Ground-state bootstrap of coupled anharmonic modes

On the whole of ℝ², with ħ = 1, H = 0.5p_x² + 0.125p_y² + V and
  V = −x² + x⁴ + y² + 0.1y⁴ + 0.1x + 0.5xy² − 2y.
Bound the ground energy E₀ on both sides.

Bounds, including derived ones, are rounded outwards (lower ones down, upper ones up). Widths and growth factors come from the printed numbers, and keep two significant digits.

The partial derivatives of V are
  V_x = 4x³ + 0.5y² − 2x + 0.1
  V_y = 0.4y³ + xy + 2y − 2
Stationarity, ⟨[H, O]⟩ = 0, gives
  O = xp_x: ⟨p_x²⟩ = 4⟨x⁴⟩ + 0.5⟨xy²⟩ − 2⟨x²⟩ + 0.1⟨x⟩
  O = yp_y: ⟨p_y²⟩ = 1.6⟨y⁴⟩ + 4⟨xy²⟩ + 8⟨y²⟩ − 8⟨y⟩
  O = p_x: 4⟨x³⟩ + 0.5⟨y²⟩ − 2⟨x⟩ + 0.1 = 0
  O = p_y: 0.4⟨y³⟩ + ⟨xy⟩ + 2⟨y⟩ − 2 = 0
So E₀ = ⟨ε⟩, with ε = 3x⁴ + 0.3y⁴ + 1.25xy² − 2x² + 2y² + 0.15x − 3y.

Every state has ⟨O†O⟩ ≥ 0, and the ground state also has ⟨O†[H, O]⟩ ≥ 0, as O cannot lower its energy. For O = ∂_x + W, with a polynomial W, these are ⟨P⟩ ≥ 0 and ⟨N⟩ ≥ 0, where
  P = xV_x + W² − W_x, N = ½V_xx − 2WV_x + 0.5W_x² + 0.125W_y², and likewise in the other variables, with their own ⟨p²⟩ from above as the first term of P.

From below:
  O = ∂_x + 0.1 + 0.7x − 0.1y − 0.5x² + 0.3y²: P₁ = 4.25x⁴ − 0.3x²y² + 0.09y⁴ − 0.7x³ + 0.1x²y + 0.92xy² − 0.06y³ − 1.61x² − 0.14xy + 0.07y² + 1.24x − 0.02y − 0.69
  O = ∂_y − 2.7 + 0.4x + 2.8y + 0.3x² + 0.2xy + 0.2y²: P₂ = 0.09x⁴ + 0.12x³y + 0.16x²y² + 0.08xy³ + 1.64y⁴ + 0.24x³ + 1.84x²y + 5.28xy² + 1.12y³ − 1.46x² + 1.16xy + 14.76y² − 2.36x − 23.52y + 4.49
  ε − 0.5P₁ − 0.125P₂ = 0.86375x⁴ − 0.015x³y + 0.13x²y² − 0.01xy³ + 0.05y⁴ + 0.32x³ − 0.28x²y + 0.13xy² − 0.11y³ − 1.0125x² − 0.075xy + 0.12y² − 0.175x − 0.05y − 0.21625
This equals −0.72 + vᵀGv, where the positive pivots of G's Gaussian elimination show that it is a sum of squares:
  v = (y², xy, x², y, x, 1), G = [0.05, −0.005, 0.006, −0.055, 0.008, −0.015; −0.005, 0.118, −0.0075, 0.057, −0.099, −0.007; 0.006, −0.0075, 0.86375, −0.041, 0.16, −0.59; −0.055, 0.057, −0.041, 0.15, −0.0305, −0.025; 0.008, −0.099, 0.16, −0.0305, 0.1675, −0.0875; −0.015, −0.007, −0.59, −0.025, −0.0875, 0.50375], pivots ≈ 0.050, 0.12, 0.86, 0.066, 0.046, 0.014
Hence E₀ ≥ −0.72.

From above:
  O = ∂_x + 2.6x + 0.3y: N₃ = −20.8x⁴ − 2.4x³y − 2.6xy² − 0.3y³ + 16.4x² + 1.2xy − 0.52x − 0.06y + 2.39125
  O = ∂_y + 0.3x + 3.6y: N₄ = −0.24xy³ − 2.88y⁴ − 0.6x²y − 7.2xy² − 1.2xy − 13.8y² + 1.7x + 14.4y + 2.665
  −ε − 0.18N₃ − 0.15N₄ + 0.02V_x − 0.5V_y = 0.744x⁴ + 0.432x³y + 0.036xy³ + 0.132y⁴ + 0.08x³ + 0.09x²y + 0.298xy² − 0.146y³ − 0.952x² − 0.536xy + 0.08y² − 0.3514x − 0.1492y + 0.171825
This equals −0.47 + vᵀGv:
  v = (y², xy, x², y, x, 1), G = [0.132, 0.018, −0.08, −0.073, 0.1, −0.036; 0.018, 0.16, 0.216, 0.049, −0.028, −0.21; −0.08, 0.216, 0.744, 0.073, 0.04, −0.58; −0.073, 0.049, 0.073, 0.152, −0.058, −0.0746; 0.1, −0.028, 0.04, −0.058, 0.208, −0.1757; −0.036, −0.21, −0.58, −0.0746, −0.1757, 0.641825], pivots ≈ 0.13, 0.16, 0.37, 0.081, 0.034, 0.013
Hence E₀ ≤ 0.47.

Give weight 1 to x and y and weight 2 to each momentum. Both conditions, for all O up to a total weight, and stationarity, for products of two such O, form a semidefinite program in the moments. Its least and greatest ⟨H⟩ bound E₀, and its duals are checked exactly. The width between the bounds is relative to the zero-point energy, E₀ − min V ≈ 1.39.

constraints | free moments | lower | upper | width | seconds
⟨V⟩ with position moments only | 14 | −1.6512 | none | — | 0.02
weight 2, without ⟨O†[H, O]⟩ ≥ 0 | 11 | −0.61 | none | — | 0.03
weight 2 (8 operators) | 17 | −0.61 | 0.18 | 0.57 | 0.04
weight 3 (16 operators) | 35 | −0.280 | −0.201 | 0.057 | 0.1
weight 4 (30 operators) | 52 | −0.266109 | −0.26516 | 6.8×10⁻⁴ | 0.5
weight 5 (50 operators) | 85 | −0.26605020 | −0.26604955 | 4.7×10⁻⁷ | 3
weight 6 (80 operators) | 115 | −0.26605001 | −0.26605000 | 7.2×10⁻⁹ | 12

Trial states give E₀ ≤ −0.246 (Hartree product) and E₀ ≤ −0.26605000 (44 oscillator states a variable). The bootstrap's upper bound passes the first at weight 4.

With constraints left out at weight 4, each bound's distance from the opposite end of the best interval, [−0.26605001, −0.26605000], grows by the factor in brackets:

restriction | lower | upper
no product of two momenta | −0.26673 (×12) | −0.2614 (×5.2)
⟨O†O⟩ only without momenta | −0.41 (×2400) | −0.210 (×63)
⟨O†[H, O]⟩ ≥ 0 only to weight 3, stationarity kept | −0.2723 (×110) | −0.202 (×72)
no O of weight 4 acts on x | −0.279 (×220) | −0.211 (×62)
no O of weight 4 acts on y | −0.26622 (×2.9) | −0.2610 (×5.7)

The same constraints bound other means. The further columns are uncertified.

mean of | certified at weight 4 | a loose optimum at weight 2, without ⟨O†[H, O]⟩ ≥ 0 | Hartree product state
x | [−0.3263, −0.3239] | −0.094 | −0.33
y | [0.92556, 0.92621] | 0.87 | 0.92
x² | [0.4569, 0.4584] | 0.68 | 0.45
y² | [1.0146, 1.0158] | 0.93 | 0.99
xy | [−0.3441, −0.3420] | −0.19 | −0.30
x⁴ | [0.49176, 0.49270] | 0.48 | 0.48
p_x² | [0.8149, 0.8169] | 0.42 | 0.81

The covariance of x and y is in [−0.0444, −0.0397], so they are anticorrelated. The variance of x is at least 0.35, so the dipole sum rule makes its polarizability at least 4 × 0.35² ≥ 0.490. The harmonic approximation min V + ½Σω, with min V ≈ −1.651 and ω ≈ 0.80, 2.61, gives 0.054, which is provably too high.